Lowest level of a quantum-well structure with 200 meV barriers

In this cross-section the outer rectangles reach to infinity. The inner columns are 3, 6 and 3 nm wide, and the inner rows, from the top, 4, 5 and 8 nm high.

  1    2    3   [4]   5
 [6]   7   [8]  [9]  10
[11] [12] [13] [14]  15
 16  [17] [18] [19]  20
 21   22   23   24   25

Brackets mark the well material, with V = 0 and effective mass m = 0.1. Elsewhere V = 200 meV and m = 0.1. Bound the lowest level E of −∇·c∇ + V in the plane, where c = (38.1/m) meV·nm², and its binding energy below the continuum of the quantum wells. Where is the coarse lower bound's slack?

Bounds, including those on the binding energy, are rounded outwards (lower ones down, upper ones up). Gaps and binding energies come from the printed bounds.

In meV and nm, c = 381.0 throughout. Motion along any one column or row costs at least that line's one-dimensional lowest level ε.

line | well widths | ε ≥
column 1, 6, 11, 16, 21 | 9 nm | 26.8
column 2, 7, 12, 17, 22 | 13 nm | 15
column 3, 8, 13, 18, 23 | 17 nm | 9.6
column 4, 9, 14, 19, 24 | unbounded | 0
column 5, 10, 15, 20, 25 | no well | 200
row 1, 2, 3, 4, 5 | 3 nm | 101.9
row 6, 7, 8, 9, 10 | unbounded and 9 nm | 0
row 11, 12, 13, 14, 15 | unbounded | 0
row 16, 17, 18, 19, 20 | 12 nm | 17.1
row 21, 22, 23, 24, 25 | no well | 200

The outermost lines put the continuum's edge between 26.8858 and 26.8859. With ε as the potential along the other axis, and c throughout, the adiabatic bound is E ≥ 20.6 by columns and 14.5 by rows. Hard walls around a 9 nm strip give E ≤ 381.0×π²/81 ≤ 46.5, too high to show binding.

Hersch's method gives each shared border its own number p, and adds p∫ψ² over that border to the energy on one side and −p∫ψ² on the other, which changes nothing in total. Each rectangle then separates into intervals with these Robin coefficients at their ends (c∂ψ/∂n + pψ = 0), and E is at least the lowest rectangle's level. The table gives each interval's two coefficients and its ground state, with rounded constants and coordinates measured within the rectangle, and adds up the exact levels, each rounded down.

rectangle | x ends: ground state | y ends: ground state | level ≥
1 | (open, 0): 1 | (−255, open): exp(−0.669y) | 200 − 170.7 = 29.3
2 | (0, −140): cosh(0.428x) | (−200, open): exp(−0.525y) | 200 − 70.0 − 105.0 = 25.0
3 | (140, −55): sinh(0.105x + 0.29) | (−255, open): exp(−0.669y) | 200 − 4.3 − 170.7 = 25.0
4 | (55, 235): cos(0.429x − 0.32) | (−130, open): exp(−0.341y) | 70.1 − 44.4 = 25.7
5 | (−235, open): exp(−0.617x) | (−100, open): exp(−0.262y) | 200 − 145.0 − 26.3 = 28.7
6 | (open, 0): 1 | (−20, 255): sin(0.251(4−y) + 0.36) | 24.0
7 | (0, −135): cosh(0.417x) | (−200, 200): exp(−0.525y) | 200 − 66.4 − 105.0 = 28.6
8 | (135, 55): cos(0.248x − 0.96) | (−65, 255): sin(0.0793(4−y) + 0.12) | 23.4 + 2.3 = 25.7
9 | (−55, 260): sin(0.228(3−x) + 0.32) | (−45, 130): sin(0.109(4−y) + 0.31) | 19.7 + 4.5 = 24.2
10 | (−260, open): exp(−0.682x) | (−45, 100): sin(0.0653(4−y) + 0.24) | 200 − 177.5 + 1.6 = 24.1
11 | (open, −25): exp(0.0656x) | (195, 20): sin(0.260y + 0.47) | −1.7 + 25.7 = 24.0
12 | (25, −30): cosh(0.0983x + 0.81) | (30, 200): sin(0.274(5−y) + 0.48) | −3.7 + 28.5 = 24.8
13 | (30, 60): cos(0.185x − 0.40) | (5, 65): cos(0.172y − 0.076) | 13.0 + 11.2 = 24.2
14 | (−60, 265): sin(0.212(3−x) + 0.30) | (0, 45): cos(0.140y) | 17.1 + 7.4 = 24.5
15 | (−265, open): exp(−0.696x) | (5, 45): cos(0.150y − 0.087) | 200 − 184.4 + 8.6 = 24.2
16 | (open, −170): exp(0.446x) | (55, −195): cosh(0.512y + 0.29) | 200 − 75.9 − 99.9 = 24.2
17 | (170, −35): sin(0.238x + 0.49) | (270, −30): sin(0.0915y + 0.13) | 21.4 + 3.1 = 24.5
18 | (35, 65): cos(0.194x − 0.44) | (270, −5): sin(0.159y + 0.22) | 14.3 + 9.5 = 23.8
19 | (−65, 265): sin(0.191(3−x) + 0.27) | (260, 0): cos(0.166(8−y)) | 13.9 + 10.5 = 24.4
20 | (−265, open): exp(−0.696x) | (190, −5): sin(0.149y + 0.29) | 200 − 184.4 + 8.4 = 24.0
21 | (open, −250): exp(0.656x) | (open, −55): exp(0.144y) | 200 − 164.1 − 8.0 = 27.9
22 | (250, −55): sin(0.223x + 0.33) | (open, −270): exp(0.709y) | 200 + 18.9 − 191.4 = 27.5
23 | (55, 65): cos(0.212x − 0.60) | (open, −270): exp(0.709y) | 200 + 17.1 − 191.4 = 25.7
24 | (−65, 175): sin(0.118(3−x) + 0.25) | (open, −260): exp(0.682y) | 200 + 5.2 − 177.5 = 27.7
25 | (−175, open): exp(−0.459x) | (open, −190): exp(0.499y) | 200 − 80.4 − 94.8 = 24.8

Hence E ≥ 23.8, set by rectangle 18. Subdividing tightens this. Each row below uses the optimal p on its grid for the lower bound, and Rayleigh–Ritz with piecewise biquadratic functions for the upper one. Those end in exponential tails.

parts per inner side | per open side | numbers p | lower | upper | gap/binding | time
1 | 1 | 40 | 24.35 | 27.69 | 283% | 8 ms
2 | 2 | 180 | 25.38 | 25.99 | 52% | 30 ms
4 | 4 | 760 | 25.637 | 25.719 | 6.9% | 90 ms
8 | 8 | 3120 | 25.687 | 25.707 | 1.7% | 0.5 s
16 | 17 | 13284 | 25.7011 | 25.7058 | 0.40% | 3.6 s

It binds by 1.1800 to 1.1848 meV (the table divides by the first), where the adiabatic bound allows 6.3 and the certificate 3.1.

With undivided rectangles, the best p makes all 25 levels equal, and their Lagrange multipliers act as probabilities. On the best trial state the 25 inequalities have a total slack of 25.7058 − 24.35 ≈ 1.4. The shares, uncertified, are:

rectangle | multiplier | trial probability | slack
18 | 22.1% | 26.7% | 2.7%
13 | 20.0% | 24.8% | 4.7%
11 | 17.5% | 10.2% | 25.4%
12 | 7.7% | 7.6% | 14.1%
17 | 6.5% | 6.4% | 6.8%
6 | 10.9% | 5.2% | 9.1%
8 | 4.2% | 5.2% | 3.0%
19 | 3.7% | 4.9% | 0.1%
14 | 3.5% | 4.6% | 0.1%
9 | 1.1% | 1.3% | 0.5%
16 | 1.0% | 0.9% | 24.7%
7 | 0.4% | 0.7% | 7.1%
3 | 0.1% | 0.2% | 0.7%
the other twelve together | 1.3% | 1.3% | 1.0%